Adsorbed layer on the centred rectangular lattice, with a hard core, V₇, V₈ and V₉′

The infinite centred rectangular lattice consists of the integer points (x, y) with x + y even, with metric R² = x² + 2y². Each site has an occupation n = 0 or 1, and H = Σ V nᵢnⱼ, counting each pair once, with couplings labelled by symmetry class. No two particles may form a pair of class 1, 2, 3, 4, 5 or 6. The particles model adatoms on the long-bridge sites of a bcc(110) face, ignoring any lower symmetry of the substrate.

class | R² | example | pairs per site
1 | 3 | (0,0) to (1,1) | 2
2 | 4 | (0,0) to (2,0) | 1
3 | 8 | (0,0) to (0,2) | 1
4 | 11 | (0,0) to (3,1) | 2
5 | 12 | (0,0) to (2,2) | 2
6 | 16 | (0,0) to (4,0) | 1
7 | 19 | (0,0) to (1,3) | 2
8 | 24 | (0,0) to (4,2) | 2
9′ | 27 | (0,0) to (5,1) | 2

Bound the least energy per site E₀ at each coverage θ from 0 to close packing, for (V₇, V₈, V₉′) = (−8, 6, 3), (−3, 2, 2), (2, −1, 1), (6, 2, 1), (5, 4, 2) and (3, 1, −2).

With spatial averages θ = ⟨n⟩ and P = ⟨nᵢnⱼ⟩, the energy per site is E = 2V₇P₇ + 2V₈P₈ + 2V₉′P₉′. An inequality that holds in every state of a small cluster can be averaged over all the cluster's symmetry images. That makes it a linear constraint on these moments in any configuration, periodic or not. Below, a, b, c, … are the values on a cluster's sites, in order, and brackets give the classes of their pairs. Coexisting domains of two structures attain the chord between their points (θ, E). Kanamori's method proves a chord to be E₀ by writing E minus the chord as a sum of nonnegative terms.

For (−8, 6, 3), E = −16P₇ + 12P₈ + 6P₉′. A search of periodic cells suggests these structures, with moments (θ, P₇, P₈, P₉′):
I: the empty lattice; (0, 0, 0, 0); E = 0
II: particles only where 3x − y ≡ 0 mod 9 (9-site cell); (1/9, 1/18, 0, 0); E = −8/9
III: particles only where 3x − y ≡ 0 mod 16 (8-site cell); (1/8, 1/16, 0, 1/16); E = −5/8
IV: particles only where x + 2y ≡ 0 mod 7 (7-site cell); (1/7, 1/14, 1/14, 1/14); E = 1/7

On the triangle a (0,0), b (2,0), c (1,3) [ab excluded; ac, bc in class 7], the integer N = a+b−c has ⟨N⟩ = θ and ⟨N²⟩ = 3θ − 4P₇, so N(N−1) ≥ 0 gives L₁ = θ − 2P₇ ≥ 0.
Chord I–II is exact, as E + 8θ = 8L₁ + 12P₈ + 6P₉′ ≥ 0.
On the 9-site cluster a (−2,0), b (0,0), c (2,0), d (−1,1), e (1,1), f (3,1), g (−2,2), k (0,2), l (2,2) [ab, ac, ad, ae, ag, ak, bc, bd, be, bf, bg, bk, bl, cd, ce, cf, ck, cl, de, df, dg, dk, dl, ef, eg, ek, el, fk, fl, gk, gl, kl excluded; al, cg in 8; af, fg in 9′], N = a+b+c+d+e+f+g+k+l has ⟨N⟩ = 9θ and ⟨N²⟩ = 9θ + 4P₈ + 4P₉′, so (N−1)(N−2) ≥ 0 gives L₂ = 1 − 9θ + 2P₈ + 2P₉′ ≥ 0.
Chord II–III is exact, as E − (19θ − 3) = 8L₁ + 3L₂ + 6P₈ ≥ 0.
On (0,0), (5,1), (0,2) [ac excluded; ab, bc in 9′], (a−b+c)(a−b+c−1) ≥ 0 gives L₃ = θ − 2P₉′ ≥ 0.
Chord III–IV is exact, as E − (43θ − 6) = 8L₁ + 6L₂ + 3L₃ ≥ 0.
On a (0,0), b (2,0), c (−3,1), d (1,3) [ab, ac excluded; ad, bd in 7; cd in 8; bc in 9′], N = a+b+c−d has ⟨N⟩ = 2θ and ⟨N²⟩ = 4θ − 4P₇ − 2P₈ + 2P₉′, so N(N−1) ≥ 0 gives L₄ = θ − 2P₇ − P₈ + P₉′ ≥ 0.
On a (1,−1), b (0,0), c (5,1), d (0,2) [ab, bd excluded; ad in 7; ac in 8; bc, cd in 9′], N = a+b−c+d has ⟨N⟩ = 2θ and ⟨N²⟩ = 4θ + 2P₇ − 2P₈ − 4P₉′, so N(N−1) ≥ 0 gives L₅ = θ + P₇ − P₈ − 2P₉′ ≥ 0.
Also 1/7 − θ = (1/7)L₂ + (2/21)L₄ + (4/21)L₅, so IV is close-packed.

So at chemical potential μ the ground state has θ = 1/9 for −8 < μ < 19 and θ = 1/8 for 19 < μ < 43. A linear program at fixed θ also bounds E₀, starting from the range that the one-site moment leaves each term alone (Fréchet's inequalities). The table gives its bound at the θ of II, III and IV as larger clusters are admitted, and the worst gap there, relative to |E| = 8/9 of II.

θ | 1/9 | 1/8 | 1/7 | gap
each term alone (Fréchet) | −16/9 | −2 | −16/7 | 273%
plus L on ≤ 3 sites | −8/9 | −1 | −8/7 | 145%
plus L on ≤ 4 sites | −8/9 | −1 | −8/7 | 145%
plus L on ≤ 9 sites | −8/9 | −5/8 | 1/7 | 0

For (−3, 2, 2), E = −6P₇ + 4P₈ + 4P₉′. The candidates are:
I: θ = 0, E = 0
II: θ = 1/9, E = −1/3
IV: θ = 1/7, E = 1/7

Chord I–II is exact, as E + 3θ = 3L₁ + 4P₈ + 4P₉′ ≥ 0.
Chord II–IV is exact, as E − (15θ − 2) = 3L₁ + 2L₂ ≥ 0.
So θ = 1/9 for −3 < μ < 15.

For (2, −1, 1), E = 4P₇ − 2P₈ + 2P₉′. The candidates are:
I: θ = 0, E = 0
V: particles only where x + 2y ≡ 0 mod 8 (8-site cell); (1/8, 0, 1/8, 0); E = −1/4
IV: θ = 1/7, E = 2/7

Chord I–V is exact, as E + 2θ = 2L₄ + 8P₇ ≥ 0.
On a (1,−1), b (0,0), c (2,0), d (−1,1), e (1,1), f (3,1), g (0,2), k (2,2) [ab, ac, ad, ae, af, bc, bd, be, bf, bg, bk, cd, ce, cf, cg, ck, de, df, dg, dk, ef, eg, ek, fg, fk, gk excluded; ag, ak in 7], N = a+b+c+d+e+f+g+k has ⟨N⟩ = 8θ and ⟨N²⟩ = 8θ + 4P₇, so (N−1)(N−2) ≥ 0 gives L₆ = 1 − 8θ + 2P₇ ≥ 0.
Chord V–IV is exact, as E − (30θ − 4) = 2L₄ + 4L₆ ≥ 0.
So θ = 1/8 for −2 < μ < 30. At θ = 1/7 the linear program's bound, with Fréchet's inequalities always kept, drops from 2/7 to 0 without L₄ and −2/7 without L₆. No other single L matters there.

For (6, 2, 1), E = 12P₇ + 4P₈ + 2P₉′. The candidates are:
I: θ = 0, E = 0
VI: particles only at (0,0), with periods (3,3), (3,−3) (9-site cell); (1/9, 0, 0, 0); E = 0
V: θ = 1/8, E = 1/2
IV: θ = 1/7, E = 9/7

Chord I–VI is exact, as E = 12P₇ + 4P₈ + 2P₉′ ≥ 0.
On a (−1,−1), b (1,−1), c (3,−1), d (−2,0), e (0,0), f (2,0), g (−1,1), k (1,1), l (3,1), m (0,2), o (2,2), add these lines, whose means follow the arrows:
  c − (a + b + d + e + f + g + k + l + m + o) → −9θ
  am + bm + bo → 3P₇
  al + do − cg → P₈
  dl − cd → 0, in class 9′
  ao − cm → 0, in a further class 9, with R² = 27
Over 24 allowed states the least sum is −1, so L₇ = 1 − 9θ + 3P₇ + P₈ ≥ 0.
Chord VI–V is exact, as E − (36θ − 4) = 4L₇ + 2P₉′ ≥ 0.
On a (1,−1), b (−2,0), c (0,0), d (2,0), e (−1,1), f (1,1), g (3,1), k (0,2), l (2,2) [ab, ac, ad, ae, af, ag, bc, bd, be, bf, bk, cd, ce, cf, cg, ck, cl, de, df, dg, dk, dl, ef, eg, ek, el, fg, fk, fl, gk, gl, kl excluded; ak, al in 7; bl in 8; bg in 9′], N = a+b+c+d+e+f+g+k+l has ⟨N⟩ = 9θ and ⟨N²⟩ = 9θ + 4P₇ + 2P₈ + 2P₉′, so (N−1)(N−2) ≥ 0 gives L₈ = 1 − 9θ + 2P₇ + P₈ + P₉′ ≥ 0.
Chord V–IV is exact, as E − (44θ − 5) = L₄ + 4L₇ + L₈ ≥ 0.
So θ = 1/9 for 0 < μ < 36 and θ = 1/8 for 36 < μ < 44.

For (5, 4, 2), E = 10P₇ + 8P₈ + 4P₉′. The candidates are:
I: θ = 0, E = 0
VI: θ = 1/9, E = 0
IV: θ = 1/7, E = 11/7

Chord I–VI is exact, as E = 10P₇ + 8P₈ + 4P₉′ ≥ 0.
On the sites of L₇, add:
  c − (a + b + d + e + f + g + k + l + m + o) → −9θ
  am + bm + bo − co → 2P₇
  2do + al − cg → 2P₈
  dl − cd → 0, in class 9′
  ao − cm → 0, in class 9
Over 24 allowed states the least sum is −1, so L₉ = 1 − 9θ + 2P₇ + 2P₈ ≥ 0.
Chord VI–IV is exact, as E − ((99/2)θ − 11/2) = 2L₂ + 3L₇ + (1/2)L₉ ≥ 0.
So θ = 1/9 for 0 < μ < 99/2.

For (3, 1, −2), E = 6P₇ + 2P₈ − 4P₉′. The candidates are:
I: θ = 0, E = 0
VII: particles only where 2x + y ≡ 0 mod 9 (9-site cell); (1/9, 0, 0, 1/18); E = −2/9
IV: θ = 1/7, E = 2/7

Chord I–VII is exact, as E + 2θ = 2L₃ + 6P₇ + 2P₈ ≥ 0.
Chord VII–IV is exact, as E − (16θ − 2) = 2L₃ + 2L₇ ≥ 0.
So θ = 1/9 for −2 < μ < 16.

The searches whose results were kept took 0.3 s, with candidate clusters and inequalities already listed.